The hyperfine ground state of a manganese ion with 29 nuclei

A spin 5/2, S₁, has H = Σ A S₁·I (model values, MHz) with 1 × ⁵⁵Mn (I = 5/2, A = 50), 12 × ¹⁹F (I = 1/2, A = 15), 12 × ³⁵Cl (I = 3/2, A = 4) and 4 × ¹⁹F (I = 1/2, A = −40). Bound the lowest energy E₀.

Bounds are rounded outwards (lower ones down, upper ones up), term by term in the sums for δ. Errors come from the printed bounds.

E₀ is at least the sum of the minima of H's parts, and for spins a ≤ b a dot product lies between −a(b+1) and ab. Nucleus by nucleus, E₀ ≥ −50×(5/2)×(5/2 + 1) − 12×15×(1/2)×(5/2 + 1) − 12×4×(3/2)×(5/2 + 1) − 4×40×(5/2)×(1/2) = −1204.5.

Call the groups' total spins S₂ to S₅. A star of bonds has no sign problem, so by Perron–Frobenius the ground state has each at its largest size, K = 5/2 for S₂, 12×1/2 = 6 for S₃, 12×3/2 = 18 for S₄ and 4×1/2 = 2 for S₅. Lieb–Mattis gives its total spin, S = |5/2 + 6 + 18 − 2 − 5/2| = 22. The collinear state gives E₀ ≤ −(5/2)×(50×5/2 + 15×6 + 4×18 + 40×2) = −917.5, and group by group E₀ ≥ −50×(5/2)×(5/2 + 1) − 15×(5/2)×(6 + 1) − 4×(5/2)×(18 + 1) − 40×(5/2)×2 = −1090.

Slice the couplings into nested layers, each with one coupling to a sum of spins S(…):
  35 S₁·S₂ ≥ −35×(5/2)×(5/2 + 1) = −306.25
  11 S₁·S(2,3) ≥ −11×(5/2)×(17/2 + 1) = −261.25
  4 S₁·S(2,3,4) ≥ −4×(5/2)×(53/2 + 1) = −275
  −40 S₁·S₅ ≥ −40×(5/2)×2 = −200
So E₀ ≥ −1042.5.

The negative couplings give at least −200, and the positive ones can be treated better. Split S₁ into 5 spins 1/2, and minimize each alone. For spin 1/2 and A > 0 the ground state has every group up and the central spin down, mixed with single flip-flops. Its energy is −ΣAK/2 − δ, where the secular equation reads δ = Σ A²K/(2ΣAK + 2δ − A). Here 2ΣAK = 574 and A²K = 50²×5/2 = 6250, 15²×6 = 1350, 4²×18 = 288. The right side falls with δ, so upper and lower bounds alternate, starting from half the largest A:
  δ ≤ 25 gives δ ≥ 6250/574 + 1350/609 + 288/620 ≥ 10.88 + 2.21 + 0.46 = 13.55
  δ ≥ 13.55 gives δ ≤ 6250/551.1 + 1350/586.1 + 288/597.1 ≤ 11.35 + 2.31 + 0.49 = 14.15
  δ ≤ 14.15 gives δ ≥ 6250/552.3 + 1350/587.3 + 288/598.3 ≥ 11.316 + 2.298 + 0.481 = 14.095
  δ ≥ 14.095 gives δ ≤ 6250/552.19 + 1350/587.19 + 288/598.19 ≤ 11.319 + 2.3 + 0.482 = 14.101
So E₀ ≥ −200 − 5×(574/4 + 14.101) = −988.005.

From above, couple spins of sizes a and b to c (a ⊗ b → c), step by step. In a coupled state Sᵢ acts as gᵢS(X) (projection theorem), with g = 1 at first. Joining X to Y adds the energy G times the product S(X)·S(Y), where G = Σ A gᵢgⱼ over the bonds between them:
  Align S(1,5) to 9/2: g = 4/9 for spin 2 and 5/9 for spin 5/2, inner bonds −40×5 = −200.
  Align S(2,3) to 17/2: g = 5/17 for spin 5/2 and 12/17 for spin 6.
  S(1,5) with S(2,3), 9/2 ⊗ 17/2 → 4: product (20 − 24.75 − 80.75)/2 = −42.75, G = 50×(5/17)×(5/9) + 15×(5/9)×(12/17) = 2150/153, energy −20425/34; g scales by (24.75 − 42.75)/20 = −9/10 and 19/10.
  S(1,2,3,5) with S₄, 4 ⊗ 18 → 22: product (506 − 20 − 342)/2 = 72, G = 4×(−1/2) = −2, energy −144.
So E₀ ≤ −200 − 20425/34 − 144 = −32121/34, with S = 22.

Diagonalizing 575 states certifies −976.37 ≤ E₀ ≤ −976.36 MHz. Measured from the upper end, and relative to the 58.86 that it gains below the collinear state, the errors are 388% for nuclei, 193% for groups, 112% for layers, 20% for δ and 54% for the coupled state. At total Sᶻ = 22, ⟨Sᶻ⟩ ≈ −2.273 for S₁, 2.307 for S₂, 5.882 for S₃, 17.957 for S₄ and −1.872 for S₅, which add up to it apart from rounding.